Second-order bounds on the occupation of 8a₁ in phosphine oxide

Phosphine oxide, H₃PO, has P–O in that order along the threefold axis z, and one H in the yz plane. It has P–H = 1.43 Å, P–O = 1.49 Å and ∠HPO = 118°. Ĥ is the Coulomb Hamiltonian of 14 electrons (12 more are frozen) in 10 orbitals: 5a₁² 6a₁² 2e⁴ 7a₁² 3e⁴ of Hartree–Fock (RHF) in cc-pVDZ, and the lowest 3 of the 4 virtual combinations closest to the STO-3G space. Its rounded integrals define a finite-basis problem, not the continuum one. Energies are in Eh, with totals counted from E(RHF) = −417.321 Eh. The Fock levels are 5a₁ −1.296 (75% on O), 6a₁ −0.861 (52% on P), 2e −0.600 (44% on P), 7a₁ −0.554 (74% on O), 3e −0.434 (76% on O), 8a₁ 0.381 (48% on H) and 4e 0.419 (56% on P). Percentages are uncertified weights of orbitals on sets of like atoms and, below, of vectors in excitations i → a of the RHF determinant (only the largest are listed).

ψ is the lowest of 2528 ¹A′ states (in Cs), and A is the occupation of 8a₁, the number of electrons in that orbital. Operators are projected on these states. Enclose ⟨A⟩ in ψ with a width quadratic in the error of the trial states φ: Ritz vectors in the Hartree–Fock determinant's Krylov spaces. A sharp floor under the second level may be used. Bounds are rounded outwards. Widths are taken from the printed bounds; other table entries, intermediate steps and diagnostics use unrounded values.

As exceptions, shares of the width and ratios quoted in the text come from the printed numbers. The bound s on the sine of φ's angle to ψ is rounded up.

The one-electron matrix of A has the rounded eigenvalues 0 (×9), 1. Filling the unrounded ones from either end with 7 pairs gives A₋ = 0 ≤ A ≤ A₊ = 2. The second ¹A′ level (80% 3e → 8a₁), rounded down, is β = 0.439. A verified Cholesky factorization of Ĥ − β plus a rank-one term proves that only ψ lies below it (this step needs the whole matrix, and is not timed below). Let E and a be the means in φ, r = (Ĥ − E)φ, σ = ‖r‖ and f = (A − a)φ. By Temple and Eckart, the sine of φ's angle to ψ is at most s = σ/√(σ² + (β − E)²).

For x ⊥ φ, subtracting [Ĥ, |x⟩⟨φ| − |φ⟩⟨x|] from A leaves ⟨A⟩ unchanged since ψ is an eigenstate (the hypervirial theorem). In φ, the mean becomes a′ = a − 2⟨r, x⟩ and the spread ρ = ‖f − Kx‖, where K is Ĥ − E projected off φ. Splitting ψ along and across φ then puts ⟨A⟩ between a′ ∓ 2sρ + s²(A∓ − a′ ∓ 2σ‖x‖), and solving Kx ≈ f removes the term linear in s.

Krylov 6 has E = −0.0516 and σ = 0.01561, so s = 0.01561/√(0.01561² + 0.4906²) ≈ 0.032. It has a = 0.02722, ‖f‖ = 0.1945 and ⟨r, f⟩ = 9.09×10⁻⁵. On f, K has mean 1.4238 and root mean square 1.4829, so the best multiple is x = (1.4238/1.4829²) f = 0.647 f, with ρ = 0.1945×√(1 − (1.4238/1.4829)²) ≈ 0.0544. With x minimizing ρ among m vectors f, Kf, …:
m | ms | ρ | ‖x‖ | a′ | 2sρ | lower | upper
0 | – | 0.195 | 0 | 0.02722 | 0.0124 | 0.014 | 0.042
1 | 22 | 0.0544 | 0.126 | 0.02710 | 0.00346 | 0.0236 | 0.0326
2 | 58 | 0.0359 | 0.137 | 0.02717 | 0.00229 | 0.0248 | 0.0315
4 | 98 | 0.0118 | 0.149 | 0.02714 | 0.000750 | 0.0263 | 0.0299
8 | 150 | 0.00163 | 0.152 | 0.02724 | 0.000104 | 0.0271 | 0.0294
16 | 230 | 2.70×10⁻⁵ | 0.152 | 0.02725 | 1.71×10⁻⁶ | 0.0272 | 0.0293

At m = 8 the bounds are 0.02724 − 0.000104 − 0.00101×(0.027 + 0.0048) and 0.02724 + 0.000104 + 0.00101×(1.973 + 0.0048). The two terms in ρ are then 9.0% of the width, against 89% at m = 0. The last x is 23% 2e 3e → 8a₁², 13% 2e² → 8a₁² and 12% 3e² → 8a₁², and its largest contributions to a′ − a are −0.00014 (2e² → 8a₁²), −0.00011 (6a₁ 2e → 8a₁ 4e) and 0.00010 (3e² → 8a₁²).

Diagonalization gives 0.0272791, from which these errors are counted. Each row uses the first m within 15% of its best width, and the last column divides its width by 0.0273, the distance from RHF's 0 to the uncertified true 0.0273 (A₋ or A₊ marks a bound no better than that):
φ | dimension | σ | s | error of a | of the last a′ | width at m = 0 | m used | lower | upper | relative width
RHF | 1 | 0.278 | 0.536 | −0.027 | −0.027 | 0.58 | 0 | A₋ | 0.58 | 21
Krylov 2 | 2 | 0.115 | 0.232 | −0.0080 | −0.0030 | 0.21 | 4 | 0.01 | 0.14 | 4.8
Krylov 4 | 4 | 0.0352 | 0.0717 | −0.0011 | −0.00024 | 0.064 | 8 | 0.026 | 0.038 | 0.44
Krylov 6 | 6 | 0.0156 | 0.0318 | −5.9×10⁻⁵ | −2.7×10⁻⁵ | 0.028 | 8 | 0.0271 | 0.0294 | 0.084
Krylov 8 | 8 | 0.00626 | 0.0128 | 0.00011 | −4.1×10⁻⁶ | 0.011 | 16 | 0.02726 | 0.02760 | 0.012
Krylov 12 | 12 | 0.000969 | 0.00198 | 1.7×10⁻⁵ | −2.8×10⁻⁷ | 0.0016 | 16 | 0.0272785 | 0.0272866 | 0.00030

For RHF the commutator gains less than 15%. From Krylov 2 to Krylov 12, s falls 120-fold, the plain width 130-fold and the corrected one 16000-fold. The largest changes of occupation from RHF are 6a₁ −0.010, 2e −0.029, 3e −0.028, 8a₁ +0.027 and 4e +0.047 (uncertified).

Changing P–O from 1.49 Å, with new orbitals, Krylov 12 gives:
P–O | RHF | range | s | m | ρ | a′ | lower | upper
1.30 Å | 0 | [0, 2] | 0.0012 | 16 | 1.9×10⁻⁵ | 0.0261911 | 0.0261910 | 0.0261936
1.70 Å | 0 | [0, 2] | 0.0051 | 16 | 5.1×10⁻⁵ | 0.036149 | 0.036147 | 0.036200
2.00 Å | 0 | [0, 2] | 0.014 | 16 | 0.00022 | 0.06986 | 0.06984 | 0.07022
2.40 Å | 0 | [0, 2] | 0.092 | 16 | 0.0011 | 0.081 | 0.080 | 0.098

So ⟨A⟩ rises at each step from 1.30 Å to 2.40 Å.